Critical couplings of the finite-range well r⁴(1 − r⁴) in two dimensions, from Birman–Schwinger traces

In the continuum in two dimensions, H = −∇² − g v(r) (ħ = 1, mass ½), with v(r) = r⁴(1 − r⁴) for r < 1 and v = 0 beyond. Bound states with |m| = 1 appear at couplings g₁ < g₂ < …. Bound the first two from the sums Tₙ = Σⱼ gⱼ⁻ⁿ, then repeat for |m| = 2 and for |m| = 3.

Bounds are rounded outwards (lower ones down, upper ones up). Percentages come from the printed numbers.

At zero energy the radial function is r f, with f″ + 3f′/r = −g v f and f(0) = 1. It joins 1/r at r = 1 when the Jost function D(g) = f(1) + f′(1)/2 vanishes. In f = Σ(−g)ⁿfₙ, with f₀ = 1, the step from v fₙ to fₙ₊₁ turns r^p into r^(p+2)/((p + 2)(p + 4)). With D = Σ(−g)ⁿdₙ, so that dₙ₊₁ = ∫₀¹ r v fₙ dr/2:

v f₀ = r⁴ − r⁸
f₁ = r⁶/48 − r¹⁰/120
d₁ = 1/12 − 1/20 = 1/30 ≈ 0.03333333
v f₁ = r¹⁰/48 − 7r¹⁴/240 + r¹⁸/120
f₂ = r¹²/8064 − 7r¹⁶/69120 + r²⁰/52800
d₂ = 1/1152 − 7/7680 + 1/4800 = 19/115200 ≈ 0.0001649306
d₃ = 3329/10378368000, d₄ ≈ 3.320906×10⁻¹⁰

Decimals are shown rounded, and later steps use unrounded values. D is the determinant Π(1 − g/gⱼ) of a positive kernel, so T₁ = d₁, T₂ = d₁T₁ − 2d₂, and so on by Newton's identities:

T₂ = 1/900 − 19/57600 = 1/1280 = 0.00078125
T₃ = 1/38400 − 19/3456000 + 3329/3459456000 = 31/1441440 ≈ 0.000021506272
T₄ ≈ 7.1687572×10⁻⁷ − 1.2885200×10⁻⁷ + 1.0692111×10⁻⁸ − 1.3283625×10⁻⁹ ≈ 5.9738747×10⁻⁷

Positivity means Tₙ^(−1/n) < g₁ < Tₙ₋₁/Tₙ. By Bonferroni's inequalities, the first zero of D cut off at order n is a lower bound for odd n and an upper one for even n. A validated node count gives 35.970398 < g₁ < 35.970399, and brackets give each printed bound's relative error, from the middle of that interval.

n | Tₙ^(−1/n) | Tₙ₋₁/Tₙ | zero at order n
1 | 30.0 (17%) | none | 30.0 (17%)
2 | 35.77 (0.56%) | 42.7 (19%) | 36.65 (1.9%)
3 | 35.959 (0.032%) | 36.33 (1.0%) | 35.946 (0.068%)
4 | 35.96963 (0.0021%) | 36.001 (0.085%) | 35.97096 (0.0016%)

Four traces also define a 2×2 Ritz problem, (T₁ − gT₂)(T₃ − gT₄) = (T₂ − gT₃)², or g² − 742.6494g + 25428.00 = 0. Its roots G₁ ≈ 35.98304 and G₂ ≈ 706.67 give g₁ ≤ 35.984, 2.2 times closer than T₃/T₄, and g₂ ≤ 707. Taking G₂⁻⁴ ≈ 4.01×10⁻¹² out of T₄ raises that trace's bound from 35.96963 to g₁ ≥ 35.96969, which removes 7.8% of its error. Taking G₁⁻² ≈ 0.00077233 out of T₂ gives g₂ ≥ 334, which is 11% below the node count's g₂ ≈ 375.68.

For |m| = 2, the divisor is (p + 2)(p + 6) and D = f(1) + f′(1)/4:
v f₀ = r⁴ − r⁸
f₁ = r⁶/60 − r¹⁰/140
d₁ = 1/24 − 1/40 = 1/60 ≈ 0.01666667
v f₁ = r¹⁰/60 − r¹⁴/42 + r¹⁸/140
f₂ = r¹²/11520 − r¹⁶/13440 + r²⁰/67200
d₂ = 1/2880 − 1/2688 + 1/11200 = 13/201600 ≈ 0.00006448413
v f₂ = r¹⁶/11520 − 13r²⁰/80640 + r²⁴/11200 − r²⁸/67200
f₃ = r¹⁸/4561920 − r²²/3548160 + r²⁶/8736000 − r³⁰/68544000
d₃ = 1/829440 − 13/7096320 + 1/1164800 − 1/8064000 = 1123/10378368000 ≈ 1.082058×10⁻⁷
d₄ ≈ 1.008839×10⁻¹⁰
T₂ = 1/3600 − 13/100800 = 1/6720 ≈ 0.0001488095
T₃ = 1/403200 − 13/12096000 + 1123/3459456000 = 19/10982400 ≈ 1.730041×10⁻⁶
T₄ ≈ 2.8834013×10⁻⁸ − 9.595852×10⁻⁹ + 1.803431×10⁻⁹ − 4.03536×10⁻¹⁰ ≈ 2.063806×10⁻⁸
Then g² − 1107.851g + 85658.13 = 0, so 83.432 ≤ g₁ ≤ 83.64 and, from T₂, 413 ≤ g₂ ≤ 1025.

For |m| = 3, the divisor is (p + 2)(p + 8) and D = f(1) + f′(1)/6:
v f₀ = r⁴ − r⁸
f₁ = r⁶/72 − r¹⁰/160
d₁ = 1/36 − 1/60 = 1/90 ≈ 0.01111111
v f₁ = r¹⁰/72 − 29r¹⁴/1440 + r¹⁸/160
f₂ = r¹²/15552 − 29r¹⁶/506880 + r²⁰/83200
d₂ = 1/5184 − 29/138240 + 1/19200 = 73/2073600 ≈ 0.00003520448
d₃ ≈ 5.184117×10⁻⁸, d₄ ≈ 4.389274×10⁻¹¹
T₂ = 1/8100 − 73/1036800 = 11/207360 ≈ 0.00005304784
T₃ = 11/18662400 − 73/186624000 + 1780561/11448822528000 = 5063/14311028160 ≈ 3.537831×10⁻⁷
T₄ ≈ 3.930923×10⁻⁹ − 1.867521×10⁻⁹ + 5.760130×10⁻¹⁰ − 1.755710×10⁻¹⁰ ≈ 2.463844×10⁻⁹
Then g² − 1554.149g + 201629.6 = 0, so 141.94 ≤ g₁ ≤ 142.88 and, from T₂, 496 ≤ g₂ ≤ 1412.

In these two cases node counts give g₁ ≈ 83.451 and 142.05, and g₂ ≈ 486.82 and 608.26, so g₂/g₁ goes from 10.4 to 5.83 and 4.28. Bargmann's 1/T₁ now falls short of g₁ by 28% and 37%, and T₂^(−1/2) by 1.8% and 3.3%. Since 142.88 < 334, the first |m| = 3 level binds before the second |m| = 1 level.